Weighted clusters for the spin-1/2 Heisenberg model in a field on the ruby lattice, J = (1, 1), h = 0.6

Spins 1/2 sit on the infinite ruby lattice (3.4.6.4). Its 2D cell has six sites (A1 to A6), and A4(0,1) is A4 shifted by (0,1) cells. Each cell's twelve bonds form two symmetry classes:
class 1, J₁ = 1: A1–A3, A1–A6, A2–A4, A2–A5, A3–A6, A4–A5 (making triangles)
class 2, J₂ = 1: A1–A2, A1–A4(0,1), A2–A3(−1,0), A3–A5(0,1), A4–A6(−1,0), A5–A6 (making hexagons)
H = Σ J Sᵢ·Sⱼ − h Σ Sᶻᵢ counts each bond once, with h = 0.6 and ħ = 1. Bound the ground-state energy per site, e.

Bounds are rounded outwards (lower ones down, upper ones up), and a tiny safety margin can shift even round values. Unless stated otherwise, gaps and percentages come from the printed numbers.

Let c₁, c₂ be the means of ⟨S·S⟩ over each class and m that of ⟨Sᶻ⟩ over the sites. Then e = c₁ + c₂ − 0.6 m. Let each bond take the field 0.15 |J| from each end. One bond splits by its total Sᶻ, with levels −0.75, 0.25, 0.1, 0.4. Term by term, e ≥ −2 × 0.75 = −1.5000.

Any state bounds e from above. These repeat a unit along the given cell vectors, perhaps with commuting or disjoint gates on top, so that interval arithmetic can evaluate them on the infinite lattice.
optimized unit | repeated by | e ≤
18 unentangled spins | (1,1) (1,−2) | −0.4007
18 spins with 36 commuting gates exp(−iθSᶻSᶻ), one a bond, in local axes | (1,1) (1,−2) | −0.5324
one 12-site and one 6-site cluster | (1,1) (1,−2) | −0.5059
one 12-site and one 6-site cluster joined by four 4-site gates | (1,1) (1,−2) | −0.5533

For Anderson's cluster bound, spread one cell's total couplings, 6 for c₁, 6 for c₂ and −3.6 for m, over the matching terms in a cluster, to make an operator W. Averaged over its symmetry copies, ⟨W⟩ = 6e in the ground state, so e ≥ λ/6 for its lowest eigenvalue λ. The weights can be tuned, and other terms added with weights that cancel over equivalent places, since neither changes that average. These are six of 50 clusters tried with tuned weights, each the best trade-off of bound and simplicity in its size range, except V, picked as a weaker contrast:
I, A1 with its four neighbours: A1, A3, A6, A2, A4(0,1)
II, a class-2 bond with its six neighbours: A1, A2, A5, A6, A3, A4, A3(−1,0), A4(0,1)
III, a square with its six neighbours: A1, A2, A5, A6, A3, A4, A3(−1,0), A3(0,−1), A4(1,0), A4(0,1)
IV, a class-2 bond with its six neighbours and four further sites: A1, A2, A5, A6, A3, A4, A3(−1,0), A4(0,1), A5(−1,1), A6(−1,1), A3(0,−1), A4(1,0)
V, a class-1 triangle with its six neighbours and three further sites: A1, A3, A6, A2, A5, A2(1,0), A4(1,0), A4(0,1), A5(0,1), A4, A2(0,1), A5(1,0)
VI, a square with its six neighbours and four further sites: A1, A2, A5, A6, A3, A4, A3(−1,0), A3(0,−1), A4(1,0), A4(0,1), A1(1,−1), A2(1,−1), A5(−1,1), A6(−1,1)

The table has certified lower bounds on e, with the number of free weights in brackets. The gap is from a row's best bound to the best trial state's energy, relative to that energy's magnitude, 0.5533.
cluster | sites | bonds by class | equal weights | tuned weights | added pair terms | added three-site terms | gap | seconds
I | 5 | 3+2 | −0.8101 | −0.6588 (3) | −0.6571 (5) | −0.6570 (6) | 19% | 0.2
II | 8 | 6+4 | −0.7441 | −0.6469 (7) | −0.6418 (21) | −0.6348 (57) | 15% | 1
III | 10 | 6+6 | −0.7116 | −0.6299 (4) | −0.6287 (12) | −0.6257 (30) | 13% | 3
IV | 12 | 6+9 | −0.6812 | −0.6215 (12) | −0.6110 (56) | not run | 10% | 5
V | 12 | 12+6 | −0.6893 | −0.6376 (4) | −0.6346 (10) | −0.6315 (32) | 14% | 4
VI | 14 | 6+12 | −0.6661 | −0.6173 (7) | −0.6075 (31) | not run | 9.8% | 15
On VI, tuned weights close 43% of the gap from −0.6661 and added pair terms 8.7%. The 10 sites of III beat the 12 of V by 0.0058.

Number the sites of VI from 1 to 14. Each row's terms share its weight evenly.
for | terms | equal weight | mean in a ground state of that W | tuned weight
c₁ | 1–4, 2–3 | 2 | −0.083 | 2.59
c₁ | 1–5, 2–6, 3–6, 4–5 | 4 | −0.299 | 3.41
c₂ | 1–2, 3–4 | 1 | −0.271 | 2.37
c₂ | 1–10, 2–7, 3–8, 4–9 | 2 | −0.399 | 2.81
c₂ | 7–13, 8–12, 9–11, 10–14 | 2 | −0.421 | 0.66
c₂ | 11–12, 13–14 | 1 | −0.466 | 0.16
m | 1, 2, 3, 4 | −36/35 | −0.008 | −2.31
m | 5, 6 | −18/35 | 0.234 | −0.19
m | 7, 8, 9, 10 | −36/35 | 0.101 | −0.79
m | 11, 12, 13, 14 | −36/35 | 0.041 | −0.31
Equal weights let c₁ be −0.299 on 1–5 but −0.083 on the equivalent 1–4. Tuning gives these two terms the weights 0.85 and 1.3, and both means become −0.198 in a mixture of the tuned W's lowest states. For total Sᶻ = −1, 0, 1, 2, 3, W's lowest levels are −3.5636, −3.7032, −3.7038, −3.6816, −3.5900, and no other sector goes below the least of them. With these rounded weights, interval Cholesky factorization proves W ≥ −3.7038, so e ≥ −0.6173.

That optimum still tells apart operators that the lattice makes equivalent. Added terms equalize the sets (a), (b) and (c) in turn, each the best of up to four tried, using three of the 24 further free weights.
set | added terms | mean just before its turn | weight
(a) | SˣSˣ + SʸSʸ on 1–13, 2–14, 3–11, 4–12 | −0.111 | 0.51
(a) | SˣSˣ + SʸSʸ on 7–10, 8–9 | −0.188 | −0.51
(b) | SˣSˣ + SʸSʸ on 1–11, 2–12, 3–13, 4–14 | −0.014 | 0.2
(b) | SˣSˣ + SʸSʸ on 5–7, 5–8, 6–9, 6–10 | −0.123 | −0.2
(c) | Sᶻ₁Sᶻ₁₁, Sᶻ₂Sᶻ₁₂, Sᶻ₃Sᶻ₁₃, Sᶻ₄Sᶻ₁₄ | −0.010 | 0.25
(c) | Sᶻ₆Sᶻ₉, Sᶻ₆Sᶻ₁₀, Sᶻ₅Sᶻ₇, Sᶻ₅Sᶻ₈ | −0.047 | −0.25
The ten earlier weights are now 2.42, 3.58, 2.65, 2.81, 0.39, 0.15, −2.58, −0.22, −0.55, −0.25. With this rounding, W ≥ −3.6698, so e ≥ −0.6117, a gain of 0.0056. With unrounded weights, the three steps bring 63.7%, 22.6% and 13.7% of the gain. The table's −0.6075 comes from a separate certificate, with all 31 free weights tuned to seven decimals.

The best lower bound is the table's entry for VI with added pair terms, whose certificate isn't printed. So −0.6075 ≤ e ≤ −0.5533, which is 0.1526 to 0.2068 below the unentangled state's −0.4007. Diagonalizing 12 sites with periods (1,0) (1,−2) gives an uncertified −0.5591.
uncertified mean | optimum of cluster VI | best trial state | difference × coefficient in e
c₁ | −0.1914 | −0.1610 | 0.0304
c₂ | −0.3882 | −0.3576 | 0.0306
m | 0.0463 | 0.0578 | −0.0069
The last column adds up to 0.0541, which differs from cluster VI's gap of 0.0542 owing to rounding.

Retuning cluster IV, without added terms, at other values of h gives these bounds, beside its uncertified means:
h | e ≥ | c₁ | c₂ | m
0 | −0.6123 | −0.19 | −0.42 | 0.00
0.2 | −0.6128 | −0.19 | −0.42 | 0.01
0.4 | −0.6155 | −0.20 | −0.41 | 0.02
0.8 | −0.6325 | −0.19 | −0.38 | 0.07
1 | −0.6484 | −0.19 | −0.37 | 0.09
1.4 | −0.6920 | −0.17 | −0.34 | 0.13
Used as a trial state at another h, the original ground state has energy e + (−m)(h − 0.6), which can't be below that row's bound. Since e ≤ −0.5533, h = 1.4 gives m ≤ (−0.6920 + 0.5533)/(−0.8) ≤ 0.174 and h = 0 gives m ≥ (−0.6123 + 0.5533)/0.6 ≥ −0.099.